A two-dimensional donor with Rashba and Dresselhaus couplings, in an in-plane Zeeman field

In effective atomic units, H = ½p² + 0.25σ_xp_y − 0.75σ_yp_x − 0.25σ_x − 1/r, with Pauli matrices σ. The Rashba and Dresselhaus constants are 0.5 and −0.25, with x along [110]. Enclose E, the lowest level with odd parity under x → −x combined with σ_x, in the 2D continuum.

Bounds, including intermediate ones, are rounded outwards (lower ones down, upper ones up), and each ε up to which W ≥ 0 is proved is rounded down. Gaps and percentages come from the printed numbers.

Without the attraction, H₀ has the lowest band ½p² − √((0.25p_y − 0.25)² + (0.75p_x)²). At its minimum the spin makes an angle with the field whose cosine is 0.5, and the energy is E₀ = −0.75²/2 − 0.25²/1 = −0.34375. Below, a label (m, spin) stands for its normalized projection on the mirror sector, so that m = 0 with ↑ has the spinor (|↑⟩ − |↓⟩)/√2.

Absorbing the coupling into a matrix gauge field costs at most (0.0625 + 0.5625)/2, so the diamagnetic inequality gives E ≥ −2 − 0.3125 − 0.25 = −2.5625. Giving 0.36p² to the attraction puts its lowest level in this sector, n = 1/2, at −2/0.72. Then the band of H₀ − 0.36p² starts at −0.75²/0.56 − 0.28·0.25²/1 ≥ −1.022. Together, E ≥ −3.800. From above, the trial function e^(−λr) with n, m, spin = 1/2, 0, ↑ has ⟨H⟩ = 0.5λ² − 2λ + 0.25, and λ = 2 gives E ≤ −1.75.

To prove E ≥ ε, show that H − ε has no negative eigenvalue. For a share t of the kinetic energy, write H − ε = [t(p² + λ²)/2 − 1/r] + W. The bracket is diagonal in the Sturmians, which are Coulomb functions with the common exponent λ and ⟨1/r⟩ = 1. Its entries are tλn − 1, with n = radial nodes + |m| + ½, so only the first few are negative. If W ≥ 0, then W ≥ WP(PWP)⁻¹PW for any projector P (Aronszajn), and with P on a few Sturmians that leaves a finite matrix. For one function φ, with w = ⟨s, Wφ⟩ on each Sturmian s, the determinant changes sign, so that one negative eigenvalue is lifted, if ⟨φ, Wφ⟩ + Σw²/(tλn − 1) < 0. Sturmians left out of a table have w = 0.

Take t = 0.61, λ = 2.2 and ε = −2.24. Then the band of H₀ − 0.305p² starts at −0.75²/0.78 − 0.39·0.25²/1 ≥ −0.74553. That is at least ε + tλ²/2 = −0.7638, so W ≥ 0. For the single Sturmian φ with n, m, spin = 1/2, 0, ↑,
  Wφ = [0.429/r − 0.18 + 0.25σ_xp_y − 0.75σ_yp_x − 0.25σ_x]φ.
The table has each operator's element between s and φ at λ = 1. By scaling, w is their sum with the weights −0.18/2.2 ≈ −0.081818, 0.25, −0.75 and −0.25/2.2 ≈ −0.11364, plus 0.429 for s = φ.
s (n, m, spin) | overlap | σ_xp_y | σ_yp_x | σ_x | w | tλn − 1 | w²/(tλn − 1)
1/2, 0, ↑ | 1/2 | 0 | 0 | −1/2 | 0.4449 | −0.329 | −0.6016
3/2, 0, ↑ | −1/2 | 0 | 0 | 1/2 | −0.01591 | 1.013 | 2.5e-4
3/2, 1, ↑ | 0 | −√2/4 | −√2/4 | 0 | 0.1768 | 1.013 | 0.03086
3/2, 1, ↓ | 0 | √2/4 | −√2/4 | 0 | 0.3536 | 1.013 | 0.1234
The last column and ⟨φ, Wφ⟩ = 0.4449 add up to −0.0022 < 0. That lifts the bracket's only negative entry, so E ≥ −2.24.

A mixture φ = Σ c·s does better, at t = 0.49, λ = 2.5 and ε = −2.13. Then the band of H₀ − 0.245p² starts at −0.75²/1.02 − 0.51·0.25²/1 ≥ −0.58335. That covers ε + tλ²/2 = −0.59875. With ⟨X⟩ for ⟨s, Xφ⟩ at λ = 2.5,
  w = ⟨s, Wφ⟩ = 1.275·n·c − 0.995⟨1⟩ + 0.25⟨σ_xp_y⟩ − 0.75⟨σ_yp_x⟩ − 0.25⟨σ_x⟩.
s (n, m, spin) | c | ⟨1⟩ | ⟨σ_xp_y⟩ | ⟨σ_yp_x⟩ | ⟨σ_x⟩ | w | tλn − 1 | w²/(tλn − 1)
1/2, 0, ↑ | 15 | 3.2000 | −0.35355 | 1.0607 | −3.2000 | 6.2946 | −0.3875 | −102.25
3/2, 0, ↑ | −1 | −3.6000 | 0 | 0 | 3.6000 | 0.76950 | 0.8375 | 0.707
3/2, 1, ↑ | −1 | −0.60000 | −5.3033 | −5.3033 | −1.2000 | 1.6362 | 0.8375 | 3.1966
3/2, 1, ↓ | −2 | −1.2000 | 5.3033 | −5.3033 | −0.60000 | 2.8223 | 0.8375 | 9.5109
5/2, 0, ↑ | 0 | 0.400000 | 0.353553 | −1.06066 | −0.400000 | 0.58588 | 2.0625 | 0.166
5/2, 1, ↑ | 0 | 0.34641 | 0.61237 | 0.61237 | 0.69282 | −0.82407 | 2.0625 | 0.329
5/2, 1, ↓ | 0 | 0.69282 | −0.61237 | 0.61237 | 0.34641 | −1.3883 | 2.0625 | 0.93449
5/2, 2, ↑ | 0 | 0 | −1.73205 | −1.73205 | 0 | 0.86603 | 2.0625 | 0.364
5/2, 2, ↓ | 0 | 0 | −0.86603 | 0.86603 | 0 | −0.86603 | 2.0625 | 0.364
Here Σ cw = 86.37 and the last column sums to −86.68. Their total is negative, so E ≥ −2.13.

Now P takes all Sturmians with n ≤ N. The upper bound is Rayleigh–Ritz's in the same shells, with its own λ, and both are checked in interval arithmetic.
N | functions | λ | t | lower | upper | gap/binding | seconds, given λ
1/2 | 1 | 2.1 | 0.64 | −2.24 | −1.75 | 0.28 | 0.009
3/2 | 4 | 2.1 | 0.61 | −2.1168 | −2.089 | 0.016 | 0.009
5/2 | 9 | 2.1 | 0.61 | −2.10914 | −2.1078 | 7.6e-4 | 0.009
9/2 | 25 | 2.1 | 0.61 | −2.10886072 | −2.1088582 | 1.4e-6 | 0.01
13/2 | 49 | 2.1 | 0.61 | −2.1088602319 | −2.1088602277 | 2.4e-9 | 0.01
The binding energy obeys 1.7651102277 ≤ E₀ − E ≤ 1.7651102319, and relative gaps use its lower end. The earlier lower bounds fall short of the best upper one by 26% (diamagnetic inequality), 95.8% (shared kinetic energy), 7.4% (one-function projection) and 1.2% (mixture).

Perturbation theory from −2 adds 0.25 at first order, and −0.3125 (|m| = 1) at second order. Its total, −2.0625, is above the best upper bound by 2.6% of the binding energy.

At N = 5/2 and λ = 2.1, a small t leaves more Sturmians with tλn < 1, and a large t makes W ≥ 0 fail sooner:
t | 1/(tλ) | W ≥ 0 is proved up to ε = | lower
0.06 | 7.94 | −0.491 | none found
0.2 | 2.38 | −0.843 | −2.120
0.3 | 1.59 | −1.108 | −2.1121
0.61 | 0.781 | −2.091 | −2.10914
0.8 | 0.595 | −3.183 | −3.19

The best Ritz function's moments (uncertified), with the first trial's in brackets, are ⟨1/r⟩ ≈ 3.91 (4.00), ⟨r⟩ ≈ 0.519 (0.500), ⟨σ_xp_y⟩ ≈ −0.194 (0), ⟨σ_yp_x⟩ ≈ 0.849 (0) and ⟨σ_x⟩ ≈ −0.753 (−1.00). The weights of abs(m) = 0, 1 and 2 are 0.8652, 0.1305 and 0.0041, with the rest at higher abs(m).

Other levels, bounded the same way:
sector | level | lower | upper | level − E ≥ | ≤
even mirror parity | 1 | −2.5197 | −2.5196 | −0.4109 | −0.4107

Varying the Zeeman field:
Zeeman field | E₀ | binding at least | at most
0 | −9/32 | 2.0257 | 2.0258
0.125 | −19/64 | 1.9088 | 1.9089
0.25 | −0.34375 | 1.7651 | 1.7652
0.5 | −0.53125 | 1.4035 | 1.4036
1 | −33/32 | 0.7131 | 0.7132